Free energy of the Ising antiferromagnet in a field on the triangular lattice with two types of bond

The infinite triangular lattice has sites A, B and C in each cell (x,y). With a bare letter meaning cell 0, the bonds of type 1 are the translates of A–B, A–B(−1,0), A–B(0,−1), A–C, A–C(0,−1) and A–C(1,−1); those of type 2 are the translates of B–C, B–C(1,0) and B–C(1,−1). Each site has a spin + or −, and δᵢⱼ is 1 for equal spins and 0 otherwise, while uᵢ is 1 for + and 0 for −. The Boltzmann weight has a factor (3/4)^δᵢⱼ for each bond of type 1, (1/2)^δᵢⱼ for each bond of type 2 and (5/3)^uᵢ for each site. Up to a shift of the energy's zero, that is H = −ΣJσᵢσⱼ − hΣσᵢ with βJ₁ = −0.144, βJ₂ = −0.347 and βh = 0.255. Z sums these weights on a box of N sites with free boundaries. Bound p = lim (ln Z)/N, which is −βf per site.

Bounds are rounded outwards (lower ones down, upper ones up). Gaps and percentages come from the printed numbers.

Give the states +, − independent probabilities (3/5, 2/5) on A; (2/3, 1/3) on B; (2/5, 3/5) on C. By Gibbs–Bogoliubov, p is at least any state's entropy plus its mean log weight, here 0.6608 + (76/75) ln(3/4) + (7/15) ln(1/2) + (5/9) ln(5/3), so p ≥ 0.3296.

Order the sites by y, then x, then letter, and write the weight as a product of one factor W per site, which depends on that site and on a few earlier ones, its shield. Summing over the last site turns its W into a number R(shield), and so on backwards, so each site multiplies Z by between min R and max R. Moving a positive factor from some sites in one W to their translates in another leaves p unchanged, and can make R more even. Each site is numbered 0, and its shield 1, 2, … is the first k of its list, but always includes those before the semicolon, with which it interacts.
A: B(−1,0), C(1,−1), C(0,−1), B(0,−1); C(2,−1), C(−1,0), B(1,−1), C(3,−1), B(2,−1), C(−2,0)
B: A, C(1,−1); B(−1,0), C(2,−1), B(1,−1), C(−1,0), C(3,−1), B(2,−1), C(−2,0), C(4,−1)
C: B, A, B(−1,0); C(−1,0), C(2,−1), C(−2,0), B(−2,0), B(1,−1), C(1,−1), C(3,−1)

With nothing moved, only the sites that interact with site 0 matter.
A: W = (3/4)^(δ₀₁ + δ₀₂ + δ₀₃ + δ₀₄) · (5/3)^u₀, so R(++++) = 135/256 + 1 = 391/256, R(+++−) = R(++−+) = R(+−++) = R(−+++) = 45/64 + 3/4 = 93/64, R(+−−−) = R(−+−−) = R(−−+−) = R(−−−+) = 5/4 + 27/64 = 107/64, R(−−−−) = 5/3 + 81/256 = 1523/768, and otherwise R = 3/2.
B: W = (3/4)^δ₀₁ · (1/2)^δ₀₂ · (5/3)^u₀, so R(++) = 5/8 + 1 = 13/8, R(+−) = 5/4 + 1/2 = 7/4, R(−+) = 5/6 + 3/4 = 19/12, R(−−) = 5/3 + 3/8 = 49/24.
C: W = (3/4)^δ₀₂ · (1/2)^(δ₀₁ + δ₀₃) · (5/3)^u₀, so R(+++) = 5/16 + 1 = 21/16, R(++−) = R(−++) = 5/8 + 1/2 = 9/8, R(+−+) = 5/12 + 3/4 = 7/6, R(+−−) = R(−−+) = 5/6 + 3/8 = 29/24, R(−+−) = 5/4 + 1/4 = 3/2, R(−−−) = 5/3 + 3/16 = 89/48.
Hence 93/64 × 19/12 × 9/8 ≤ e^(3p) ≤ 1523/768 × 49/24 × 89/48, and 0.317 ≤ p ≤ 0.672.

At k = 2, move factors from 3,4 of A to 0,1 of C; 1,2 of B to 0,2 of A; 2,3 of C to 0,1 of A; 1 of A to 0 of B; 4 of A to 0 of B; 1 of C to 0 of B and 3 of C to 0 of B.
A: W = (3/4)^(δ₀₁ + δ₀₂ + δ₀₃ + δ₀₄) · (5/3)^u₀ · (15/16)^(−u₁ + δ₃₄) · (10/9)^δ₀₂ · (9/8)^δ₀₁ · (11/10)^u₄, so R(++++) = 1.825, R(+++−) = 1.738, R(++−+) = 1.911, R(++−−) = 1.734, R(+−++) = 1.787, R(+−+−) = 1.792, R(+−−+) = 1.238 + 0.733 = 1.971, R(+−−−) = 1.875, R(−+++) = 1.676, R(−++−) = 1.04167 + 0.63281 ≈ 1.674, R(−+−+) = 1.842, R(−+−−) = 1.747, R(−−++) = 1.692, R(−−+−) = 1.777, R(−−−+) = 1.955, R(−−−−) = 1.933.
B: W = (3/4)^δ₀₁ · (1/2)^δ₀₂ · (5/3)^u₀ · (9/10)^δ₁₂ · (15/16)^u₀ · (10/11)^u₀ · (7/8)^u₀ · (4/5)^u₀, so R(++) = 0.336 + 0.900 = 1.236, R(+−) = 0.746 + 0.500 = 1.246, R(−+) = 0.497 + 0.750 = 1.247, R(−−) = 0.8949 + 0.3375 ≈ 1.232.
C: W = (3/4)^δ₀₂ · (1/2)^(δ₀₁ + δ₀₃) · (5/3)^u₀ · (16/15)^δ₀₁ · (8/9)^δ₂₃ · (8/7)^u₁ · (5/4)^u₃, so R(+++) = 320/189, R(++−) = 4/3, R(+−+) = 40/63 + 15/14 = 215/126, R(+−−) = 512/567 + 8/21 = 104/81, R(−++) = 139/108, R(−+−) = 91/60, R(−−+) = 37/24, R(−−−) = 224/135.
Hence, rounding outwards, 1.674 × 1.232 × 104/81 ≤ e^(3p) ≤ 1.971 × 1.248 × 215/126, and 0.324 ≤ p ≤ 0.479.

Next, arbitrary moved factors are optimized for each side separately, the lower one by a local search. The upper bound is then the Markov entropy decomposition, which replaces the entropy per site by that of a site given its shield. Gaps are relative to Δ = p − 0.3143, the gain over uniformly random states, which is 0.0835 at the midpoint of the best bounds.
k | shield states | p ≥ | p ≤ | gap/Δ | time
2 | 28 | 0.369 | 0.435 | 79% | 0.1 s
3 | 32 | 0.386 | 0.409 | 28% | 0.2 s
4 | 48 | 0.392 | 0.405 | 16% | 0.2 s
5 | 96 | 0.3951 | 0.4007 | 6.7% | 0.2 s
6 | 192 | 0.3964 | 0.3991 | 3.2% | 0.3 s
7 | 384 | 0.3972 | 0.3984 | 1.4% | 0.4 s
8 | 768 | 0.39756 | 0.39809 | 0.63% | 0.8 s
9 | 1,536 | 0.39765 | 0.39799 | 0.41% | 3 s
10 | 3,072 | 0.39773 | 0.39791 | 0.22% | 15 s

Adding B(−1,0) for B at k = 3 divides the gap by 2.9, while adding B(2,−1) for A, C(−2,0) for B and C(1,−1) for C at k = 9 removes 36% of it. The Bethe approximation, 0.4071, lies 11% of Δ above the best upper bound. At k = 7, the upper bound is 0.672 with nothing moved, 0.5194 with one-site factors, 0.3998 with pairs, 0.3986 with triples and 0.3984 with four-site factors, as with all factors.

The local distribution that attains the k = 10 upper bound has, uncertified, ⟨δᵢⱼ⟩ = 0.471 on type 1, ⟨δᵢⱼ⟩ = 0.345 on type 2 and ⟨uᵢ⟩ = 0.554, against 0.507, 0.467 and 0.556 in the product state. With the weight (5/3)^(uᵢ) changed to w^(uᵢ), the bounds on p are these.
w | product state ≥ | k = 7 ≥ | k = 7 ≤
6/5 | 0.152 | 0.2209 | 0.2222
4/3 | 0.207 | 0.2762 | 0.2775
3/2 | 0.271 | 0.3394 | 0.3407
5/3 | 0.329 | 0.3972 | 0.3984
2 | 0.433 | 0.5000 | 0.5011
5/2 | 0.565 | 0.63042 | 0.63141
4 | 0.861 | 0.92163 | 0.92241